Bounds on ground-state correlations in the t–J model on the trimerized chain at n = 1/3

Spin-½ electrons move on an infinite one-dimensional lattice with sites A, B and C in each cell, and the operators c are projected so that no site is doubly occupied. Each cell's bonds, with the far end's cell offset in brackets, are of two types:
  α (in trimers): A–B, B–C, with t = 1, J = 0.3
  β (between trimers): C–A(1), with t = 0.8, J = 0.19
Each site has two bonds.

  H = Σ_bonds [−t T_ij + J(S_i·S_j − (1/4) n_i n_j)],

with T_ij = Σ_σ (c†_iσ c_jσ + h.c.), n_i = n_i↑ + n_i↓ and S_i the spin at i. There are n = 1/3 electrons per site, or 1 per cell, and e is the ground-state energy per site. What can be proved about ⟨n(A0) n(B0)⟩ and ⟨T(C0,A1)⟩ and about other local means, in any ground state averaged over the translations and point symmetries of H? Sites are named by position, so B1 is site B of cell 1.

Bounds and proved ranges are rounded outwards (lower ends down, upper ends up), and a tiny safety margin can shift even round values. Percentages and ratios come from the printed numbers.

Averaging also over spin rotations changes none of the means bounded here. The state's expectation values (moments) have the given density, and obey four more kinds of constraint. Minimizing and maximizing a mean over all symmetric moments that do so is a semidefinite program, whose dual certifies the range.

Positivity: ⟨O†O⟩ ≥ 0 for every O on one bond, and for all linear combinations of the following. Operators are taken from windows: those of radius 0 to 6, counted in bonds, around the sites C0 A1 hold 2, 4, 6, 8, 10, 12 and 14 sites. The largest supplies c_i. That of radius 4 supplies S_i; n_i; c†_i c_j; c_i c_j; ñ_i c_j; S_i c_j; S_i S_j; ñ_i c_l. Here a pair i, j is a bond; l is two bonds from i; ñ_i = n_i − 2/3. Adjoints and all spin components are included. These involve 764 moments and give e ≥ −0.5420.

Energy: a ground state lies below every trial state. Uncorrelated sites, filled at random, have energy about −0.0073. A Fermi sea with one fixed spin direction on each site (a net spin of 0.17 per site) gives e ≤ −0.5206. Matrix-product states of bond dimension 16, 40 and 100 give e ≤ −0.5263, −0.5264 and −0.5265. So the moments' energy is held below −0.5265.

Stationarity: ⟨[H, O]⟩ = 0 for every number-conserving O. A search among O of low degree gave 17 independent equations with no new moments, raising the bound to −0.5419. An example follows. We write S_ij = ½ c†_i σ c_j + h.c. (σ being the Pauli matrices).
O = Σ_σ c†_iσ c_jσ − h.c., with i = B1, j = A1, gives after merging equivalent terms
  −2⟨n(A1)⟩ + 2⟨n(B1)⟩ − ⟨T(A1,C1)⟩ + 0.8⟨T(C0,B1)⟩ − 0.075⟨n(A1) T(B1,C1)⟩ + 0.5⟨n(B1) T(A1,C1)⟩ + 0.3⟨S(A1)·S(B1,C1)⟩ − 2⟨S(B1)·S(A1,C1)⟩ + 0.0475⟨n(C0) T(A1,B1)⟩ − 0.4⟨n(A1) T(C0,B1)⟩ − 0.19⟨S(C0)·S(A1,B1)⟩ + 1.6⟨S(A1)·S(C0,B1)⟩ = 0.
From the best trial state's unrounded means these terms are about −0.60, 0.81, −0.44, 0.25, −0.01, 0.01, −0.01, 0.05, 0.01, −0.01, 0.01 and −0.07, which cancel to two decimals. Without stationarity, the moments found at the lowest and highest ⟨n(A0) n(B0)⟩ make it −0.08 and 0.14.

Stability: the state is a ground state of H − μN for some chemical potential μ, so ⟨O†[H − μN, O]⟩ ≥ 0. This is imposed for linear combinations of one-site operators from the window of radius 4. Since μ is unknown, they have to conserve N. For Hermitian O it is the sum rule ⟨[O, [H, O]]⟩ ≥ 0:
  O = n(A1) gives ⟨T(A1,B1)⟩ + 0.8⟨T(C0,A1)⟩ ≥ 0;
  O = Sᶻ(A1) gives 0.25⟨T(A1,B1)⟩ − 0.2⟨S(A1)·S(B1)⟩ + 0.2⟨T(C0,A1)⟩ − (19/150)⟨S(C0)·S(A1)⟩ ≥ 0.

The table has the proved ranges as constraints are added, and then as some are weakened again.
constraints | ⟨n(A0) n(B0)⟩ | ⟨T(C0,A1)⟩ | seconds
single bonds and energy | 0.0000 to 0.0852 | 0.165 to 0.897 | <0.1
positivity and energy | 0.0045 to 0.0601 | 0.254 to 0.682 | 3
+ stationarity | 0.0127 to 0.0528 | 0.317 to 0.628 | 2
+ stability | 0.0127 to 0.0528 | 0.317 to 0.628 | 2
all four, with the mean-field ceiling −0.5206 | 0.0106 to 0.0590 | 0.280 to 0.653 | 3
no energy ceiling | 0.0000 to 0.3334 | −0.001 to 0.827 | 2
no energy ceiling and no stability | 0.0000 to 0.3334 | −0.838 to 0.827 | 2
For ⟨n(A0) n(B0)⟩, stationarity narrows the range by 28%. With no ceiling it is 8.3 times as wide. For ⟨T(C0,A1)⟩, stationarity narrows the range by 27%. With no ceiling it is 2.7 times as wide, and there stability cuts 50% of the range.

With all constraints, the proved ranges are these, beside uncertified values.
mean | bonds apart | proved range | best trial state | mean field
⟨n(B0)⟩ | 0 | 0.312 to 0.443 | 0.403 | 0.410
⟨n(A0)⟩ | 0 | 0.278 to 0.344 | 0.299 | 0.295
⟨T(C0,A1)⟩ | 1 | 0.317 to 0.628 | 0.407 | 0.389
⟨T(A0,B0)⟩ | 1 | 0.526 to 0.655 | 0.617 | 0.625
⟨T(B0,A1)⟩ | 2 | 0.198 to 0.456 | 0.311 | 0.204
⟨T(A0,C0)⟩ | 2 | 0.246 to 0.515 | 0.442 | 0.394
⟨S(C0)·S(A1)⟩ | 1 | −0.054 to 0.017 | −0.024 | 0.012
⟨S(A0)·S(B0)⟩ | 1 | −0.036 to 0.010 | −0.013 | 0.006
⟨S(A0)·S(C0)⟩ | 2 | −0.087 to 0.052 | −0.023 | 0.012
⟨S(B0)·S(A1)⟩ | 2 | −0.094 to 0.056 | −0.048 | 0.028
⟨n(A0) n(B0)⟩ | 1 | 0.0127 to 0.0528 | 0.0269 | 0.0232
⟨n(C0) n(A1)⟩ | 1 | 0.017 to 0.078 | 0.051 | 0.049
⟨n(A0) n(C0)⟩ | 2 | 0.019 to 0.116 | 0.051 | 0.048
⟨n(B0) n(A1)⟩ | 2 | 0.069 to 0.130 | 0.108 | 0.111

The sign of the spin correlation is left open for ⟨S(C0)·S(A1)⟩, ⟨S(A0)·S(B0)⟩, ⟨S(A0)·S(C0)⟩ and ⟨S(B0)·S(A1)⟩. The ranges exclude none of the mean-field values. The energy itself is known to 3.0% of the 0.5192 gained over the uncorrelated sites: −0.5419 ≤ e ≤ −0.5265.